A local average in the Ising antiferromagnet in a field on the star (3.12.12) lattice

The infinite star (3.12.12) lattice has sites A to F in each cell (x,y). The bonds are A–B, A–C, A–F(0,−1), B–C, B–E(−1,0), C–D, D–E, D–F, E–F and their translates, where a bare letter means cell 0. Each site has a spin + or −, and δᵢⱼ is 1 for equal spins and 0 otherwise, while uᵢ is 1 for + and 0 for −. The Boltzmann weight has a factor (2/5)^δᵢⱼ for each bond and 5^uᵢ for each site. Up to a shift of the energy's zero, that is H = −ΣJσᵢσⱼ − hΣσᵢ with βJ = −0.458 and βh = 0.805. Bound ⟨uᵢ⟩ on site F, averaged over the lattice's symmetries, in any periodic Gibbs state.

Bounds are rounded outwards (lower ones down, upper ones up), and the gaps between them come from the printed numbers.

Averaging over lattice symmetries keeps a state Gibbs. In a Gibbs state any finite set of free sites has Boltzmann probabilities given its boundary (the Dobrushin–Lanford–Ruelle equations), but the boundary's distribution is unknown. So any quantity's average lies between its least and greatest conditional mean, and terms that average to zero by symmetry may be added to it first. The tables give these conditional means, with one boundary state for each distinct row of means, and in each ⟨X⟩ is the wanted average.

Let site 0 = A be free, with the boundary 1 = B, 2 = C, 3 = F(0,−1). Take X = u₀, Y = (u₁ + u₂ + u₃)/3, V = (δ₀₁ + δ₀₂)/2 and W = δ₁₂. By symmetry ⟨X⟩ = ⟨Y⟩ and ⟨V⟩ = ⟨W⟩.
boundary | odds +:− | X | Y | V | W | X − (24/55)(X − Y) − (7/94)(V − W) | X − (1/2)(X − Y)
+++ | 8:25 | 8/33 | 1 | 8/33 | 1 | 0.6294 | 0.621
++− | 2:1 | 2/3 | 2/3 | 2/3 | 1 | 0.691 | 2/3
+−+ | 2:1 | 2/3 | 2/3 | 1/2 | 0 | 0.62943 | 2/3
+−− | 25:2 | 25/27 | 1/3 | 1/2 | 0 | 0.630 | 0.630
−−+ | 25:2 | 25/27 | 1/3 | 2/27 | 1 | 0.736 | 0.630
−−− | 625:8 | 625/633 | 0 | 8/633 | 1 | 0.630 | 0.494
X − (24/55)(X − Y) − (7/94)(V − W) is least at +++, so ⟨X⟩ ≥ 0.6294. X − (1/2)(X − Y) is greatest at ++− and +−+, so ⟨X⟩ ≤ 2/3.

Let sites 0 = F(0,−1) and 1 = A be free, with the boundary 2 = D(0,−1), 3 = E(0,−1), 4 = B, 5 = C. Take X = (u₀ + u₁)/2, Y = (u₂ + u₃ + u₄ + u₅)/4, V = (δ₀₂ + δ₀₃ + δ₁₄ + δ₁₅)/4 and W = (δ₂₃ + δ₄₅)/2. By symmetry ⟨X⟩ = ⟨Y⟩ and ⟨V⟩ = ⟨W⟩.
boundary | odds ++:+−:−+:−− | X | Y | V | W | X − (13/44)(X − Y) − (4/63)(V − W) | X − (9/28)(X − Y) − (1/50)(V − W)
++++ | 16:50:50:25 | 22/47 | 1 | 22/47 | 1 | 0.659 | 0.6497
+++− | 8:4:25:2 | 15/26 | 3/4 | 21/52 | 1/2 | 0.6342 | 0.634
++−− | 200:16:625:8 | 347/566 | 1/2 | 40/283 | 1 | 0.6342 | 0.594
+−+− | 50:25:25:2 | 25/34 | 1/2 | 1/2 | 0 | 0.6340 | 0.6497
+−−− | 1250:100:625:8 | 0.8132 | 1/4 | 0.2772 | 1/2 | 0.661 | 0.637
−−−− | 15625:1250:1250:16 | 0.93021 | 0 | 0.06979 | 1 | 0.714 | 0.64982
X − (13/44)(X − Y) − (4/63)(V − W) is least at +−+−, so ⟨X⟩ ≥ 0.6340. X − (9/28)(X − Y) − (1/50)(V − W) is greatest at −−−−, so ⟨X⟩ ≤ 0.6499.

Let sites 0 = A, 1 = B and 2 = C be free, with the boundary 3 = F(0,−1), 4 = E(−1,0), 5 = D. Take X = (u₀ + u₁ + u₂)/3 and Y = (u₃ + u₄ + u₅)/3. By symmetry ⟨X⟩ = ⟨Y⟩.
boundary | X | Y | X − (3/19)(X − Y) | X − (20/121)(X − Y)
+++ | 47/81 | 1 | 0.647 | 0.6496
++− | 275/437 | 2/3 | 5274/8303 | 0.635
+−− | 0.693 | 1/3 | 0.636 | 0.634
−−− | 0.77847382 | 0 | 0.656 | 0.6498005
X − (3/19)(X − Y) is least at ++−, so ⟨X⟩ ≥ 5274/8303. X − (20/121)(X − Y) is greatest at −−−, so ⟨X⟩ ≤ 0.6499.

Using every such identity gives a linear program for the boundary states' probabilities. Each row below adds one set of free sites, which replaces any that it contains. Gaps are relative to |⟨uᵢ⟩ − 1/2|, the distance from random states, which is 0.139 at the last row's midpoint.
region added | unknowns | ⟨uᵢ⟩ ≥ | ⟨uᵢ⟩ ≤ | gap | time
each single site | 6 | 0.629 | 0.661 | 23% | <0.01 s
A, B | 6 | 0.634 | 0.650 | 12% | <0.01 s
F(0,−1), A | 13 | 0.635 | 0.650 | 11% | 0.01 s
A, B, C | 11 | 0.635 | 0.650 | 11% | 0.01 s
E(−1,0), A, B | 20 | 0.6367 | 0.6420 | 3.8% | 0.02 s
A, B, C, D | 10 | 0.6367 | 0.6410 | 3.1% | <0.01 s
D(−1,0), E(−1,0), A, B, C | 16 | 0.6384 | 0.6402 | 1.3% | 0.02 s
D(−1,0), E(−1,0), F(−1,0), A, B, C | 7 | 0.6385 | 0.6402 | 1.2% | <0.01 s
D(0,−1), E(0,−1), F(0,−1), A(1,−1), B(1,−1), A, B | 27 | 0.6386 | 0.6399 | 0.94% | 0.04 s
E(0,−1), F(0,−1), A(1,−1), B(1,−1), C(1,−1), A, B, C | 47 | 0.63899 | 0.63926 | 0.19% | 0.1 s

In row 10, the range is [0.4281, 0.7287] from one region and its own symmetries alone, [0.6386, 0.6395] with identities between single sites and [0.6389, 0.6393] with those between pairs. With the weight (2/5)^(δᵢⱼ) changed to w^(δᵢⱼ), row 10 gives [0.5774, 0.5790] at w = 1/6, [0.5983, 0.5993] at w = 1/4, [0.7034, 0.7035] at w = 3/5 and [0.7549, 0.7550] at w = 3/4.